Eight strictly correlated electrons in a power-law dot

In the continuous plane, eight electrons have a density ρ ∝ (1 + r²/4)⁻⁴. Pairs at distance d repel with w = 1/√(d² + 1). V is the least mean repulsion of any plan, a joint distribution of the 8 positions with density ρ.

Bounds on V are rounded outwards (lower ones down, upper ones up), and percentages come from the printed numbers.

A first bound uses only ∫r²ρ = 8·2 = 16. As Σ_{i<j} d² = 8Σ|r_i|² − |Σr_i|², the mean d² of the 28 pairs is at most (2/7)·16 ≈ 4.57, and since w is falling and convex in d², V is at least 28 times w at that d²: V ≥ 11.8.

Upper bounds. The mean number N(r) within r is 1, 2, … at r = 0.427, 0.634, 0.824, 1.02, 1.24, 1.53, 2.00. Cut ρ into 1600 thin annuli of equal weight, deal them into 200 equally likely configurations, optimize each one's angles and rotate it at random. Placing electrons at N(r) = t, 1 + t, 2 + t, … for 0 < t < 1 gives V ≤ 14.5874, the zigzag t, 2 − t, 2 + t, 4 − t, 4 + t, … gives 14.5622, and annealing the deal gives 14.5569 (5 s).

Lower bounds. Suppose w ≥ g = u(r) + u(r′) + Σ_{l≤L} K_l(r, r′) cos lθ at all radii and mutual angles θ, where each kernel K_l is positive semidefinite. Summed over all pairs and self-pairs, its term is a sum of squared multipole moments, which average at least those of ρ (zero for l > 0). So V ≥ 7∫ρu + ½∬ρρK₀ − ½Σ∫ρK_l(r, r). A semidefinite program finds g in 18 radial splines, and interval arithmetic checks it everywhere, lowering it slightly where needed. Gaps to the best plan are relative to its repulsion:
L | unknowns | V ≥ | gap | time | g at r = r′ = 1
0 | 171 | 12.1013 | 17% | 5 s | 0.447
1 | 342 | 14.1189 | 3.0% | 9 s | 0.575 + 0.161 cos θ
2 | 513 | 14.4854 | 0.49% | 12 s | 0.616 + 0.210 cos θ + 0.041 cos 2θ
3 | 684 | 14.5473 | 0.066% | 14 s | 0.630 + 0.229 cos θ + 0.055 cos 2θ + 0.011 cos 3θ
4 | 855 | 14.5507 | 0.043% | 16 s | 0.635 + 0.236 cos θ + 0.061 cos 2θ + 0.015 cos 3θ + 0.002 cos 4θ
6 | 1197 | 14.5508 | 0.042% | 22 s | 0.635 + 0.237 cos θ + 0.061 cos 2θ + 0.015 cos 3θ + 0.002 cos 4θ
Terms of g under 0.0005 in size are left out.

So 14.5508 ≤ V ≤ 14.5569. What follows is uncertified.

The bound's derivative approximates the Kantorovich potential v = δV/δρ; a trap −v would balance the repulsion. The last three columns are averages over the best plan, for an electron at r and for the count within r:
r | N(r) | ρ | v − v(3.1) | outward force | distance to nearest neighbour | count's variance
0.18 | 0.19 | 1.8 | 2.75 | 0.29 | 0.66 | 0.15
0.32 | 0.58 | 1.7 | 2.69 | 0.51 | 0.70 | 0.24
0.51 | 1.38 | 1.5 | 2.56 | 0.77 | 0.70 | 0.29
0.66 | 2.13 | 1.3 | 2.43 | 0.96 | 0.72 | 0.37
0.8 | 2.87 | 1.1 | 2.29 | 1.1 | 0.84 | 0.55
0.94 | 3.60 | 0.86 | 2.12 | 1.2 | 0.92 | 0.38
1.1 | 4.38 | 0.66 | 1.92 | 1.3 | 0.95 | 0.48
1.3 | 5.22 | 0.47 | 1.67 | 1.3 | 1.1 | 0.49
1.5 | 5.90 | 0.32 | 1.42 | 1.2 | 1.2 | 0.47
1.8 | 6.65 | 0.18 | 1.07 | 1.1 | 1.3 | 0.29
2.3 | 7.36 | 0.066 | 0.577 | 0.87 | 1.7 | 0.23
3.1 | 7.80 | 0.014 | 0 | 0.59 | 2.4 | 0.16

How closely the rounded series for g follow w at r = r′ = 1 (rounded and not yet lowered, they can slightly exceed it):
θ | w | L = 1 | L = 2 | L = 4 | L = 6
15° | 0.968 | 0.731 | 0.854 | 0.927 | 0.928
30° | 0.888 | 0.714 | 0.818 | 0.869 | 0.870
45° | 0.794 | 0.689 | 0.764 | 0.789 | 0.790
60° | 0.707 | 0.656 | 0.701 | 0.707 | 0.707
75° | 0.635 | 0.617 | 0.635 | 0.634 | 0.634
90° | 0.577 | 0.575 | 0.575 | 0.576 | 0.576
105° | 0.533 | 0.533 | 0.526 | 0.533 | 0.532
120° | 0.500 | 0.495 | 0.491 | 0.501 | 0.500
150° | 0.460 | 0.436 | 0.455 | 0.460 | 0.459
180° | 0.447 | 0.414 | 0.447 | 0.447 | 0.446

Each program's dual is a relaxed pair distribution. In any plan 8 + 2⟨Σ_{i<j} cos lθ⟩ is a mean square, but these distributions need to keep it nonnegative only for l ≤ L:
l | L = 1 | L = 2 | L = 4 | L = 6 | plan
1 | 0.6 | 0.02 | 0.1 | 0.1 | 0.1
2 | −42 | 2.5 | 1.0 | 1.0 | 0.6
3 | 29 | −30 | 4 | 4 | 5
4 | 46 | 39 | 0.9 | 0.9 | 0.9
5 | −20 | 9 | 17 | 18 | 23
6 | −15 | 27 | 15 | 15 | 10

Some of the plan's configurations, as radii and angles from the outermost, with their repulsion before rounding:
4.3 at 0°, 1.3 at 179°, 1.0 at 299°, 1.0 at 59°, 1.0 at 118°, 1.0 at 240°, 0.80 at 359°, 0.13 at 179°: repulsion 14.3
2.2 at 0°, 2.1 at 135°, 1.3 at 275°, 1.1 at 206°, 0.97 at 63°, 0.66 at 345°, 0.59 at 130°, 0.23 at 252°: repulsion 14.6
2.7 at 0°, 1.7 at 122°, 1.3 at 270°, 1.2 at 197°, 0.92 at 53°, 0.75 at 339°, 0.47 at 127°, 0.30 at 252°: repulsion 14.6
3.1 at 0°, 1.5 at 110°, 1.4 at 255°, 1.1 at 183°, 0.89 at 40°, 0.86 at 326°, 0.37 at 113°, 0.35 at 250°: repulsion 14.4
2.0 at 0°, 1.8 at 107°, 1.6 at 265°, 1.3 at 187°, 0.78 at 48°, 0.68 at 325°, 0.52 at 127°, 0.40 at 238°: repulsion 14.7